Bose–Hubbard model on the stacked honeycomb lattice at fixed chemical potential: moment bootstrap

Each site of the infinite stacked honeycomb lattice (honeycomb layers directly above one another) holds any number of bosons, n = b†b. A site has 3 in-plane bonds and 2 interlayer bonds.
H = −Σ_in-plane (b_i†b_j + h.c.) − ¼ Σ_interlayer (b_i†b_j + h.c.) + 2 Σ n_i(n_i − 1) − (3/2) Σ n_i.
Bound e, the lowest energy per site over all particle numbers.

Bounds and proved ranges are rounded outwards (lower ends down, upper ends up). Gaps come from the rounded bounds.

For a first lower bound, dropping (b_i − b_j)†(b_i − b_j) ≥ 0 from every bond leaves 2n(n − 1) − 5n on each site. For n = 0, 1, 2, … this convex function starts 0, −5, −6, −3, 4, so e ≥ −6.

Trial states give the upper bounds −4.052 from a mean-field product with ⟨n⟩ = 1.52 and |⟨b⟩| = 1.17; −4.089 from a product of clusters of 4 sites.

The bootstrap works with the moments of a large periodic lattice's ground state, which stays a ground state when averaged over the space group, complex conjugation and the global phase. Let 1 be a neighbour of site 0 across an in-plane bond and 2 be a neighbour across an interlayer bond, and average over the choices. Then
e = −(3/2)⟨n⟩ + 2⟨b†²b²⟩ − 3⟨b₀†b₁⟩ − ½⟨b₀†b₂⟩.
Minimizing this under constraints that the ground state obeys gives a lower bound. For any operators O, the matrix ⟨O†O′⟩ is positive (positivity), and ⟨[H, O]⟩ = 0 (stationarity). As no O can lower the energy, the matrix G(O, O′) = ½⟨O†[H, O′] + O′†[H, O]⟩ is positive too (stability). For example,
G(b, b) = (3/2)⟨n⟩ − 4⟨b†²b²⟩ + 3⟨b₀†b₁⟩ + ½⟨b₀†b₂⟩
G(b†, b†) = −3/2 + (13/2)⟨n⟩ + 4⟨b†²b²⟩ − 3⟨b₀†b₁⟩ − ½⟨b₀†b₂⟩
G(n, n) = 3⟨b₀†b₁⟩ + ½⟨b₀†b₂⟩
G(b², b²) = −⟨b†²b²⟩ − 8⟨b†³b³⟩ + 6⟨b₀†²b₀b₁⟩ + ⟨b₀†²b₀b₂⟩
G(b†b², b†b²) = −(5/2)⟨b†²b²⟩ − (21/2)⟨b†³b³⟩ − 4⟨b†⁴b⁴⟩ + 6⟨b₀†²b₀b₁⟩ + ⟨b₀†²b₀b₂⟩ + 3⟨b₀†³b₀²b₁⟩ + ½⟨b₀†³b₀²b₂⟩
G(b†², b†²) = 2 + 52⟨n⟩ + 49⟨b†²b²⟩ + 8⟨b†³b³⟩ − 12⟨b₀†b₁⟩ − 2⟨b₀†b₂⟩ − 6⟨b₀†²b₀b₁⟩ − ⟨b₀†²b₀b₂⟩
G(b, b†b²) = −(5/2)⟨b†²b²⟩ − 4⟨b†³b³⟩ + 3⟨b₀†²b₀b₁⟩ + ½⟨b₀†²b₀b₂⟩

The first rung is positivity for the operators 1, b₀², b₀³, and b, b† and n on site 0 and its 5 neighbours. Later rungs add stationarity and stability, which grow with the moments in use, and these groups of operators with their adjoints (not counting any that the first rung has):
hops (10 operators): b_i†b_j, n_j on bonds at site 0
far (28 operators): b within two steps
cubics (52 operators): b_i, n_i b_i, n_i b_j, b_i†b_j² on the hops' bonds
pairs (21 operators): b_i², b_i b_j there
quartics (31 operators): b_i†²b_i², b_i†²b_i b_j, n_i n_j there
integers: ⟨O†(n₀ − m)(n₀ − m − 1)O′⟩ is positive, for m = 0…3 and O of degree 2 or less
Each dual certificate is checked in interval arithmetic. Its residual is controlled by a priori bounds ⟨b†ᵏbᵏ⟩ ≤ 2.3, 2.9, 3.4, 4.8, … for k = 1, 2, …, which follow from G(bᵏ, bᵏ) ≥ 0.

Each row keeps the earlier constraints. Where there was a choice, the first column shows the gap that each candidate would leave, and the best was taken. Gaps to −4.089 are relative to the size of the best trial state's hopping energy, which is 4.78.
gap if added | added | moments | largest matrix | e ≥ | gap | seconds (other candidates excluded)
– | first rung | 13 | 7 | −6.126 | 43% | 0.02
– | stationarity and stability | 23 | 7 | −6.126 | 43% | 0.02
hops 9.0%, far 43%, cubics 14%, pairs 43%, quartics 33%, integers 40% | hops | 105 | 17 | −4.521 | 9.0% | 0.05
far 9.0%, cubics 5.9%, pairs 7.2%, quartics 5.4%, integers 9.0% | quartics | 243 | 48 | −4.348 | 5.4% | 0.2
far 5.4%, cubics 4.9%, pairs 5.4%, integers 5.2% | cubics | 631 | 48 | −4.321 | 4.9% | 1
far 3.5%, pairs 4.8%, integers 4.9% | far | 869 | 48 | −4.256 | 3.5% | 2
pairs 3.5%, integers 3.5% | pairs | 869 | 48 | −4.255 | 3.5% | 3
– | integers | 869 | 48 | −4.254 | 3.5% | 3
The last rung has 88 stationarity equations. Its gap is 7.4% without stability, 5.9%* without quartics, 5.2% without hops, 5.2% without cubics, 4.8% without far, 3.6% without stationarity and still 3.5% without pairs or without integers. An asterisk means that the solver stalled short of the optimum, and the entry is the best that was certified with those constraints or some of them.

Some optimal moments of the first and last rungs follow. They are uncertified, and quantities at an optimum use their unrounded values. Extremizing a moment on the last rung, with the energy held below the best trial state's, proves a range for it. A dash marks a first-rung moment that isn't in e.
moment | first rung | last rung | proved range
⟨n⟩ | 1.75 | 1.54 | 1.43 to 1.63
⟨b†²b²⟩ | 1.31 | 1.47 | 1.23 to 1.67
⟨b₀†b₁⟩ | 1.75 | 1.40 | 1.26 to 1.48
⟨b₀†b₂⟩ | 1.75 | 1.35 | 0.89 to 1.45
⟨n₀n₁⟩ | – | 2.24 | 1.93 to 2.52
⟨b†³b³⟩ | – | 0.81 | 0.57 to 0.99
At the last optimum, G(b, b†b²)² ≤ G(b, b) G(b†b², b†b²) reads 1.01² ≤ 1.32 × 2.72. The density is strictly between 1 and 2, which excludes a Mott insulator of integer filling. In all, −4.254 ≤ e ≤ −4.089. Fitted to the last rung's moments, the operator A ≈ b₀ + 0.49n₀b₀ − 0.43 Σ_in-plane b_j − 0.13 Σ_interlayer b_j + 0.05n₀ Σ_in-plane b_j − 0.0029n₀ Σ_interlayer b_j − 0.035 Σ_in-plane n_j b_j − 0.052 Σ_interlayer n_j b_j has ⟨A†A⟩ = 0.0032 before rounding, against 1.5 for its first term alone, so its square is a nearly tight constraint.

With stationarity, stability, hops, quartics and cubics added, at other chemical potentials:
coefficient of Σ n | e ≥ | trial state's e | ⟨n⟩
1/2 | −1.76 | −1.57 | 0.80 to 1.13
−1/2 | −2.91 | −2.69 | 1.08 to 1.40
−5/2 | −6.01 | −5.74 | 1.62 to 1.92
−7/2 | −7.95 | −7.66 | 1.88 to 2.18